The ground-state spin of Fe₁₅ as a ring of 15 with second-neighbour bonds

All 15 sites are Fe³⁺ (s = 5/2). H = Σ J Sᵢ·Sⱼ over 30 bonds (model values, cm⁻¹):
J = 40 on the path 1–2–…–15, 1–3, 1–14, 1–15, 2–4, 2–15, 3–5, 4–6, 5–7, 6–8, 7–9, 8–10, 9–11, 10–12, 11–13, 12–14, 13–15
Without diagonalizing, which total spin from 1/2 to 75/2 has the least energy E(S)? M is the total Sᶻ.

Bounds are rounded outwards (lower ones down, upper ones up). Differences and the percentage come from the printed bounds.

Lieb–Mattis fails on the loop 1–2–3–1, with its 3 antiferromagnetic bonds. A best collinear state turns 2, 3, 6, 7, 10, 11, 14 down and frustrates 1–15, 2–3, 4–5, 6–7, 8–9, 10–11, 12–13, 13–15, for an energy −7500 + 2×2000 = −3500 and |M| = 5/2. A matrix-product state certifies E(1/2) ≤ −4689.2. Any sector with a lower bound above that is out.

Split H − 230M into solvable pieces and their symmetry images, whose minima add up to a lower bound. S(A) sums the spins on the sites A, and a ⊗ b → c gives the sizes of two spins and of their sum. M′ is a piece's own M:
  20 S₁·S₃ − 40M′ is least at 5/2 ⊗ 5/2 → 1: 20×(−7.75) − 40×1 = −195 [15 images]
  10 S(1,2,3)² − 50M′ is least at spin 3/2: 10×3.75 − 50×(3/2) = −37.5 [15 images]
Bonds in several pieces get their full J: 2×20 = 40 on 1–2, 1–3 (and bonds equivalent by symmetry). The pieces' fields total 3×50 + 2×40 = 230 on every site. Subtract the squares' s(s+1) terms, 3937.5. The sum is −15×195 − 15×37.5 − 3937.5 = −7425, so at M = S, E(S) ≥ −7425 + 230S. That reaches −4689.2 at S ≈ 11.89, and excludes S ≥ 25/2.

A moment bound minimizes ⟨H⟩ requiring only ⟨O†O⟩ ≥ 0 for spin polynomials O of a given degree (at degree 3, scalars and vectors on connected sites), and that S² acts as S(S+1) in the moments used. Optimality adds two facts about a sector's lowest state: ⟨[H, Sᵢ·Sⱼ×Sₖ]⟩ = 0, and ⟨[O, [H, O]]⟩ ≥ 0 for O = Σ c Sᵢ·Sⱼ. Certified bounds on E(S) (costs are for S = 1/2), with a dash where one wasn't run:
S | multiplets | degree 1 (7 moments, <0.1 s) ≥ | degree 2 (231, 0.4 s) ≥ | + optimality (231, 0.7 s) ≥ | + degree 3 (1185, 5 s) ≥ | trial ≤
1/2 | 6.1×10⁸ | −5677.9 | −4788.4 | −4774.1 | −4719.3 | −4689.2
3/2 | 1.2×10⁹ | −5653.3 | −4763.7 | −4749.3 | −4696.4 | −4654.4
5/2 | 1.7×10⁹ | −5612.2 | −4721.6 | −4706.9 | −4655.3 | –
7/2 | 2.1×10⁹ | −5554.6 | −4662.4 | – | – | –
9/2 | 2.3×10⁹ | −5480.6 | −4586.0 | – | – | –
11/2 | 2.5×10⁹ | −5390.2 | −4492.4 | – | – | –
13/2 | 2.5×10⁹ | −5283.4 | −4381.6 | – | – | –
15/2 | 2.5×10⁹ | −5160.0 | −4253.7 | – | – | –
17/2 | 2.3×10⁹ | −5020.3 | −4108.7 | – | – | –
19/2 | 2.1×10⁹ | −4864.1 | −3946.6 | – | – | –
21/2 | 1.8×10⁹ | −4691.5 | −3767.2 | – | – | –
23/2 | 1.5×10⁹ | −4502.4 | – | – | – | –
The spins not listed are already excluded.

Degree 1 removes S = 23/2; degree 2 removes S = 7/2 to 21/2; optimality removes none; degree 3 removes S = 5/2. E(1/2) is enclosed to 30.1 cm⁻¹ (0.64% of 4689.2). The bounds don't decide between S = 1/2 and 3/2. The trial energy for S = 3/2 is 34.8 cm⁻¹ above that for 1/2, and E(3/2) is enclosed to 42. The collinear 5/2 is ruled out.

Uncertified, symmetrized ⟨Sᵢ·Sⱼ⟩ at S = 1/2 in the last relaxation (trial state in brackets), for one bond of each symmetry class: −1.03 (−0.97) on 1–2, −6.84 (−6.85) on 1–3.